Ground-state bootstrap of a circuit of five Josephson junctions on three islands

Superconducting islands 1, 2 and 3 and the ground, 0, are joined by the junctions 1–0, 1–2, 1–3 (area 0.75), 2–0 (area 0.75) and 2–3 (two pairs at a time, flux phase π). A junction of the default area, 1, has capacitance C and Josephson energy 6, in units of e²/2C. A further capacitance C joins 1–0. H = 4nᵀc⁻¹n + V, where c is the capacitance matrix in units of C, nⱼ = −i ∂/∂φⱼ counts Cooper pairs, with no cut-off, and
  V = −6 cos φ₁ − 4.5 cos φ₂ − 4.5 cos(φ₁ − φ₃) − 6 cos(φ₁ − φ₂) + 6 cos(2φ₂ − 2φ₃).
Bound the ground energy E₀ on both sides.

Bounds, including derived ones, are rounded outwards (lower ones down, upper ones up). Gaps and growth factors come from the printed numbers.

Here c = [3.75, −1, −0.75; −1, 2.75, −1; −0.75, −1, 1.75], so the charging energy is (61n₁² + 80n₁n₂ + 98n₁n₃ + 96n₂² + 144n₂n₃ + 149n₃²)/38. The ground state is invariant under (φ₁, φ₂, φ₃) → (−φ₁, −φ₂, −φ₃). For an angle θ, write i[H, θ] = 2κm with [θ, m] = i, and V′ = i[m, V]. The stationarity of m sin tθ is the recursion 2κt⟨m cos tθ m⟩ = ⟨V′ sin tθ⟩ − ½κt³⟨cos tθ⟩. For instance, at t = 1:
  θ = φ₁: κ = 61/38, m = (61n₁ + 40n₂ + 49n₃)/61, V′ = (366 sin φ₁ + 180 sin φ₂ + 54 sin(φ₁ − φ₃) + 126 sin(φ₁ − φ₂) + 108 sin(2φ₂ − 2φ₃))/61
    ⟨m cos θ m⟩ = (13908 − 3721⟨cos φ₁⟩ + 4788⟨cos φ₂⟩ + 2052⟨cos φ₃⟩ − 13908⟨cos 2φ₁⟩ − 6840⟨cos(φ₁ + φ₂)⟩ + 6840⟨cos(φ₁ − φ₂)⟩ − 2052⟨cos(2φ₁ − φ₃)⟩ − 4788⟨cos(2φ₁ − φ₂)⟩ − 4104⟨cos(φ₁ + 2φ₂ − 2φ₃)⟩ + 4104⟨cos(φ₁ − 2φ₂ + 2φ₃)⟩)/14884
  θ = φ₁ − φ₃: κ = 56/19, m = (3n₁ − 8n₂ − 25n₃)/28, V′ = (9 sin φ₁ − 18 sin φ₂ + 63 sin(φ₁ − φ₃) + 33 sin(φ₁ − φ₂) − 102 sin(2φ₂ − 2φ₃))/14
    ⟨m cos θ m⟩ = (1197 + 171⟨cos φ₃⟩ − 784⟨cos(φ₁ − φ₃)⟩ + 627⟨cos(φ₂ − φ₃)⟩ − 171⟨cos(2φ₁ − φ₃)⟩ + 342⟨cos(φ₁ + φ₂ − φ₃)⟩ − 342⟨cos(φ₁ − φ₂ − φ₃)⟩ − 1197⟨cos(2φ₁ − 2φ₃)⟩ − 627⟨cos(2φ₁ − φ₂ − φ₃)⟩ − 1938⟨cos(φ₁ − 2φ₂ + φ₃)⟩ + 1938⟨cos(φ₁ + 2φ₂ − 3φ₃)⟩)/3136

For a real periodic F, H is the local energy ε = (H exp F)/exp F plus a positive form in the operators ∂ⱼ − ∂ⱼF. Take
  F = 1.1 cos φ₁ + 0.6 cos φ₂ + 0.4 cos(φ₁ − φ₃) + 0.6 cos(φ₁ − φ₂) − 0.4 cos(2φ₂ − 2φ₃)
  ∂₁F = −1.1 sin φ₁ − 0.4 sin(φ₁ − φ₃) − 0.6 sin(φ₁ − φ₂)
  ∂₂F = −0.6 sin φ₂ + 0.6 sin(φ₁ − φ₂) + 0.8 sin(2φ₂ − 2φ₃)
  ∂₃F = 0.4 sin(φ₁ − φ₃) − 0.8 sin(2φ₂ − 2φ₃)
  ε = (−21865 − 36212 cos φ₁ − 25452 cos φ₂ − 1056 cos φ₃ + 7381 cos 2φ₁ + 5280 cos(φ₁ + φ₂) − 25240 cos(φ₁ − φ₃) − 41640 cos(φ₁ − φ₂) + 3456 cos 2φ₂ − 2112 cos(φ₂ − φ₃) + 1056 cos(2φ₁ − φ₃) + 2772 cos(2φ₁ − φ₂) − 1536 cos(φ₁ + φ₂ − φ₃) + 1536 cos(φ₁ − φ₂ − φ₃) + 4032 cos(φ₁ − 2φ₂) + 2304 cos(φ₂ − 2φ₃) + 1792 cos(2φ₁ − 2φ₃) + 2112 cos(2φ₁ − φ₂ − φ₃) + 2772 cos(2φ₁ − 2φ₂) + 3168 cos(φ₁ + φ₂ − 2φ₃) + 4352 cos(φ₁ − 2φ₂ + φ₃) + 13280 cos(2φ₂ − 2φ₃) + 1584 cos(φ₁ + 2φ₂ − 2φ₃) − 1584 cos(φ₁ − 2φ₂ + 2φ₃) − 2304 cos(3φ₂ − 2φ₃) − 4352 cos(φ₁ + 2φ₂ − 3φ₃) − 3168 cos(φ₁ − 3φ₂ + 2φ₃) + 6464 cos(4φ₂ − 4φ₃))/7600
A sum of squares proves ε ≥ −15.9, so E₀ ≥ −15.9.

At level L, an operator O combines products of up to L of V's exponentials, and of up to L − 1 with one nⱼ. Every state has ⟨O†O⟩ ≥ 0, and the ground state is stationary and has ⟨O†[H, O]⟩ ≥ 0 too. The least and greatest ⟨H⟩ that they allow bound E₀, by exactly checked semidefinite duals. The gap is from the lower bound to the best trial energy, relative to the zero-point energy, E₀ − min V ≈ 10.0.

L | operators | lower, from ⟨O†O⟩ alone | lower | upper | gap | seconds
1 | 14 | −17.17 | −16.82 | none | 0.29 | 0.1
2 | 88 | −13.964 | −13.914 | −11.05 | 0.0020 | 42

Trial states give E₀ ≤ −11.42 (a product state) and E₀ ≤ −13.894 (all |nⱼ| ≤ 9). With constraints left out at level 2:

restriction | lower | distance from the best trial energy grows by
no product of two exponentials | −14.30 | ×20
no new operator uses φ₁ − φ₃ | −14.01 | ×5.8
no new operator uses 2φ₂ − 2φ₃ | −14.07 | ×8.8

The constraints bound other means too. The last two columns are uncertified.

mean of | certified at level 2, with ⟨H⟩ ≤ the trial energy | an optimum of ⟨O†O⟩ ≥ 0 at level 1 | product state
cos φ₁ | [0.8343, 0.8387] | 0.85 | 0.88
cos(φ₁ − φ₂) | [0.7806, 0.7876] | 0.85 | 0.72
cos(φ₁ − φ₃) | [0.495, 0.530] | 0.81 | 0.41
cos φ₂ | [0.7778, 0.7831] | 0.81 | 0.82

O = 0.4 sin φ₁ − 0.3 sin φ₂ − sin(φ₁ − φ₃) + 0.5 sin(φ₁ − φ₂) − 0.2 sin(2φ₂ − 2φ₃) has zero mean, ⟨O[H, O]⟩ ≤ 1.584 and ⟨O²⟩ ≥ 0.943, so E₁ − E₀ ≤ 1.680 (diagonalization gives 0.916). The harmonic approximation min V + ½Σω, with min V ≈ −23.917 and ω ≈ 5.23, 6.29, 11.50, gives −12.407, which is provably too high.